The first gap of the optical superlattice −6 cos 2x + 5 cos 6x − 10 cos 8x

An atom on the infinite line has H = −d²/dx² + V with V = −6 cos 2x + 5 cos 6x − 10 cos 8x, of period π, in recoil units. Bound the gap between bands 1 and 2.

Bounds are rounded outwards (lower ones down, upper ones up). Percentages, and bounds on the gap for this V, come from the printed numbers.

V is even, so by Floquet theory gap n lies between the levels aₙ and bₙ that grow out of cos nx and sin nx. Here they are a₁ and b₁, of antiperiod π. Subdividing the period proves V ≥ v = −11.4, against −21 from the amplitudes alone.

a₁ is the lowest level among cos x, cos 3x, cos 5x, …, where
V cos x = −3 cos x − 3 cos 3x + 2.5 cos 5x − 2.5 cos 7x − 5 cos 9x
V cos 3x = −3 cos x + 2.5 cos 3x − 8 cos 5x + 2.5 cos 9x − 5 cos 11x
V cos 5x = 2.5 cos x − 8 cos 3x − 3 cos 7x + 2.5 cos 11x − 5 cos 13x
V cos 7x = −2.5 cos x − 3 cos 5x − 3 cos 9x + 2.5 cos 13x − 5 cos 15x
Twice the mean of f(H − E)g, for f and g up to cos 7x, is the matrix

  [−2 − E, −3, 2.5, −2.5]
  [−3, 11.5 − E, −8, 0]
  [2.5, −8, 25 − E, −3]
  [−2.5, 0, −3, 49 − E]

At E = −2.77 its pivots in Gaussian elimination (exact in sign) are 0.770, 2.58, 18.5 and −0.481. As one is negative, min–max gives a₁ < −2.77. On the omitted waves H − E ≥ q² + v − E, where q ≥ 9 is the wave number. So the Schur complement is at least the matrix minus Σ uuᵀ/(q² + v − E), with u each wave's column of couplings. For the lower bound take E = −3.08:

omitted | u | denominator
cos 9x | (−5, 2.5, 0, −3) | 81 − 11.4 + 3.08 = 72.68
cos 11x | (0, −5, 2.5, 0) | 121 − 11.4 + 3.08 = 112.68
cos 13x | (0, 0, −5, 2.5) | 169 − 11.4 + 3.08 = 160.68
cos 15x | (0, 0, 0, −5) | 225 − 11.4 + 3.08 = 216.68

The entries that change are
(1, 1): 1.08 − 25/72.68 ≈ 0.736
(1, 2): −3 + 12.5/72.68 ≈ −2.828
(1, 4): −2.5 − 15/72.68 ≈ −2.706
(2, 2): 14.58 − 6.25/72.68 − 25/112.68 ≈ 14.272
(2, 3): −8 + 12.5/112.68 ≈ −7.889
(2, 4): 0 + 7.5/72.68 ≈ 0.103
(3, 3): 28.08 − 6.25/112.68 − 25/160.68 ≈ 27.869
(3, 4): −3 + 12.5/160.68 ≈ −2.922
(4, 4): 52.08 − 9/72.68 − 6.25/160.68 − 25/216.68 ≈ 51.802

The pivots become 0.736, 3.41, 18.5 and 3.64. As none is negative, a₁ ≥ −3.08.

b₁ is the lowest level among sin x, sin 3x, sin 5x, …, where
V sin x = 3 sin x − 3 sin 3x − 2.5 sin 5x + 7.5 sin 7x − 5 sin 9x
V sin 3x = −3 sin x − 2.5 sin 3x + 2 sin 5x + 2.5 sin 9x − 5 sin 11x
V sin 5x = −2.5 sin x + 2 sin 3x − 3 sin 7x + 2.5 sin 11x − 5 sin 13x
V sin 7x = 7.5 sin x − 3 sin 5x − 3 sin 9x + 2.5 sin 13x − 5 sin 15x
Up to sin 7x the matrix is

  [4 − E, −3, −2.5, 7.5]
  [−3, 6.5 − E, 2, 0]
  [−2.5, 2, 25 − E, −3]
  [7.5, 0, −3, 49 − E]

At E = 1.12 its pivots are 2.88, 2.26, 21.5 and −0.175. As one is negative, b₁ < 1.12. For the lower bound take E = 0.95:

omitted | u | denominator
sin 9x | (−5, 2.5, 0, −3) | 81 − 11.4 − 0.95 = 68.65
sin 11x | (0, −5, 2.5, 0) | 121 − 11.4 − 0.95 = 108.65
sin 13x | (0, 0, −5, 2.5) | 169 − 11.4 − 0.95 = 156.65
sin 15x | (0, 0, 0, −5) | 225 − 11.4 − 0.95 = 212.65

The entries that change are
(1, 1): 3.05 − 25/68.65 ≈ 2.6858
(1, 2): −3 + 12.5/68.65 ≈ −2.8179
(1, 4): 7.5 − 15/68.65 ≈ 7.2815
(2, 2): 5.55 − 6.25/68.65 − 25/108.65 ≈ 5.2289
(2, 3): 2 + 12.5/108.65 ≈ 2.1150
(2, 4): 0 + 7.5/68.65 ≈ 0.1092
(3, 3): 24.05 − 6.25/108.65 − 25/156.65 ≈ 23.8329
(3, 4): −3 + 12.5/156.65 ≈ −2.9202
(4, 4): 48.05 − 9/68.65 − 6.25/156.65 − 25/212.65 ≈ 47.7614

The pivots become 2.69, 2.27, 21.4 and 0.137. As none is negative, b₁ ≥ 0.95.

So 3.72 ≤ b₁ − a₁ ≤ 4.2. With other numbers of waves in each sector:

waves | a₁ | b₁ | uncertainty/gap | time
1 | [−5.7, −1.9] | [−4.0, 4.1] | 297% | 3 ms
2 | [−3.13, −2.63] | [0.5, 2.1] | 52% | 3 ms
3 | [−3.09, −2.66] | [0.6, 2.0] | 46% | 3 ms
4 | [−3.08, −2.77] | [0.95, 1.12] | 12% | 2 ms
5 | [−3.035, −3.021] | [0.963, 1.018] | 1.7% | 4 ms
6 | [−3.03292, −3.03222] | [0.9681, 0.9729] | 0.14% | 3 ms
7 | [−3.03289, −3.03260] | [0.9683, 0.9711] | 0.077% | 3 ms
8 | [−3.03289, −3.03265] | [0.968466, 0.968545] | 0.0080% | 3 ms
9 | [−3.0328807, −3.0328727] | [0.968467, 0.968494] | 0.00087% | 2 ms

The gap therefore lies in [4.0013397, 4.0013747]. Against b₁ ≈ 0.9685, the upper bound from four waves, 1.1169, is 0.1484 too high and the lower one, 0.9524, is 0.0161 too low. Using the smallest denominator throughout would leave it 0.0494 too low. Aronszajn's projection of V − v on the same waves leaves it 0.0130 too low.

A band's Wannier function is centred on x = 0 if its two edges have the same parity, and on π/2 otherwise (Kohn, Zak). Certified with up to 24 waves, and rounded outwards:

band | bottom | top | centre
1 | a₀ ≥ −3.106 | a₁ ≤ −3.032 | 0
2 | b₁ ≥ 0.968 | b₂ ≤ 1.598 | 0
3 | a₂ ≥ 4.724 | b₃ ≤ 7.279 | π/2

Changing one amplitude:

amplitude of cos 8x | a₁ − b₁
10 | [−3.87, −3.86]
0 | [−4.23, −4.22]
−5 | [−4.18, −4.17]
−10 | [−4.01, −4.00]
−20 | [−3.48, −3.47]
−30 | [−2.95, −2.94]